Testing the correlations of five spins 1/2

Let Cᵢⱼ = 4⟨Sᵢ·Sⱼ⟩, with ħ = 1. Does any state have these values?
  (a) C₁₂ = −0.4, C₁₃ = −0.6, C₁₄ = −1.1, C₁₅ = −1.8, C₂₃ = −1.8, C₂₄ = −0.8, C₂₅ = −0.4, C₃₄ = −0.2, C₃₅ = −0.4, C₄₅ = 0.1
  (b) C₁₂ = −2.1, C₁₃ = −0.2, C₁₄ = −0.8, C₁₅ = 0.3, C₂₃ = 0.2, C₂₄ = 0.1, C₂₅ = −0.6, C₃₄ = −0.2, C₃₅ = −0.3, C₄₅ = −2.5
  (c) C₁₂ = −1.8, C₁₃ = −1, C₁₄ = −0.5, C₁₅ = 0, C₂₃ = 0.5, C₂₄ = 0.2, C₂₅ = −1.4, C₃₄ = 0.8, C₃₅ = −1.5, C₄₅ = −0.8

(a) Each lies in a pair's range, [−3, 1]. The total spin S of a group fixes Σ Sᵢ·Sⱼ over its pairs at [S(S+1) − Σ s(s+1)]/2, and two groups with largest spins a ≥ b have a scalar product of at least −b(a + 1). So sums of C have floors, which the tables test on each group of sites.

For three sites, the sum over all pairs is at least 4·(3/4 − 3·(3/4))/2, at S = 1/2. The sum from each site in turn to the rest, such as C₁₂ + C₁₃, is at least 4·(−1/2)·2.
sites | all pairs ≥ −3 | each site with the rest ≥ −4
1 2 3 | −2.8 | −1, −2.2, −2.4
1 2 4 | −2.3 | −1.5, −1.2, −1.9
1 2 5 | −2.6 | −2.2, −0.8, −2.2
1 3 4 | −1.9 | −1.7, −0.8, −1.3
1 3 5 | −2.8 | −2.4, −1, −2.2
1 4 5 | −2.8 | −2.9, −1, −1.7
2 3 4 | −2.8 | −2.6, −2, −1
2 3 5 | −2.6 | −2.2, −2.2, −0.8
2 4 5 | −1.1 | −1.2, −0.7, −0.3
3 4 5 | −0.5 | −0.6, −0.1, −0.3

For four sites, the sum over all pairs is at least 4·(0 − 4·(3/4))/2, at S = 0. The sum from each site in turn to the rest, such as C₁₂ + C₁₃ + C₁₄, is at least 4·(−1/2)·(5/2). The three ways of splitting them into two pairs give sums such as C₁₃ + C₁₄ + C₂₃ + C₂₄, of at least 4·(−1)·2.
sites | all pairs ≥ −6 | each site with the rest ≥ −5 | two against two ≥ −8
1 2 3 4 | −4.9 | −2.1, −3, −2.6, −2.1 | −4.3, −3.5, −2
1 2 3 5 | −5.4 | −2.8, −2.6, −2.8, −2.6 | −4.6, −4.4, −1.8
1 2 4 5 | −4.4 | −3.3, −1.6, −1.8, −2.1 | −4.1, −2.9, −1.8
1 3 4 5 | −4 | −3.5, −1.2, −1.2, −2.1 | −3.5, −2.5, −2
2 3 4 5 | −3.5 | −3, −2.4, −0.9, −0.7 | −1.8, −2.3, −2.9

For five sites, the sum over all pairs is at least 4·(3/4 − 5·(3/4))/2, at S = 1/2. The sum from each site in turn to the rest, such as C₁₂ + C₁₃ + C₁₄ + C₁₅, is at least 4·(−1/2)·3.
sites | all pairs ≥ −6 | each site with the rest ≥ −6
1 2 3 4 5 | −7.4 | −3.9, −3.4, −3, −2, −2.5

So no state has them: C₁₂ + C₁₃ + C₁₄ + C₁₅ + C₂₃ + C₂₄ + C₂₅ + C₃₄ + C₃₅ + C₄₅ = −0.4 − 0.6 − 1.1 − 1.8 − 1.8 − 0.8 − 0.4 − 0.2 − 0.4 + 0.1 = −7.4 is 23% beyond its floor.

(b) Each lies in a pair's range, [−3, 1].

sites | all pairs ≥ −3 | each site with the rest ≥ −4
1 2 3 | −2.1 | −2.3, −1.9, 0
1 2 4 | −2.8 | −2.9, −2, −0.7
1 2 5 | −2.4 | −1.8, −2.7, −0.3
1 3 4 | −1.2 | −1, −0.4, −1
1 3 5 | −0.2 | 0.1, −0.5, 0
1 4 5 | −3 | −0.5, −3.3, −2.2
2 3 4 | 0.1 | 0.3, 0, −0.1
2 3 5 | −0.7 | −0.4, −0.1, −0.9
2 4 5 | −3 | −0.5, −2.4, −3.1
3 4 5 | −3 | −0.5, −2.7, −2.8

sites | all pairs ≥ −6 | each site with the rest ≥ −5 | two against two ≥ −8
1 2 3 4 | −3 | −3.1, −1.8, −0.2, −0.9 | −0.7, −2.9, −2.4
1 2 3 5 | −2.7 | −2, −2.5, −0.3, −0.6 | −0.3, −1.9, −3.2
1 2 4 5 | −5.6 | −2.6, −2.6, −3.2, −2.8 | −1, −4.2, −6
1 3 4 5 | −3.7 | −0.7, −0.7, −3.5, −2.5 | −1, −2.6, −3.8
2 3 4 5 | −3.3 | −0.3, −0.3, −2.6, −3.4 | −1, −3.1, −2.5

sites | all pairs ≥ −6 | each site with the rest ≥ −6
1 2 3 4 5 | −6.1 | −2.8, −2.4, −0.5, −3.4, −3.1

So no state has them: C₁₂ + C₁₃ + C₁₄ + C₁₅ + C₂₃ + C₂₄ + C₂₅ + C₃₄ + C₃₅ + C₄₅ = −2.1 − 0.2 − 0.8 + 0.3 + 0.2 + 0.1 − 0.6 − 0.2 − 0.3 − 2.5 = −6.1 is 1.7% beyond its floor.

(c) Each lies in a pair's range, [−3, 1].

sites | all pairs ≥ −3 | each site with the rest ≥ −4
1 2 3 | −2.3 | −2.8, −1.3, −0.5
1 2 4 | −2.1 | −2.3, −1.6, −0.3
1 2 5 | −3.2 | −1.8, −3.2, −1.4
1 3 4 | −0.7 | −1.5, −0.2, 0.3
1 3 5 | −2.5 | −1, −2.5, −1.5
1 4 5 | −1.3 | −0.5, −1.3, −0.8
2 3 4 | 1.5 | 0.7, 1.3, 1
2 3 5 | −2.4 | −0.9, −1, −2.9
2 4 5 | −2 | −1.2, −0.6, −2.2
3 4 5 | −1.5 | −0.7, 0, −2.3

So no state has them: C₁₂ + C₁₅ + C₂₅ = −1.8 − 1.4 = −3.2 is 6.7% beyond its floor.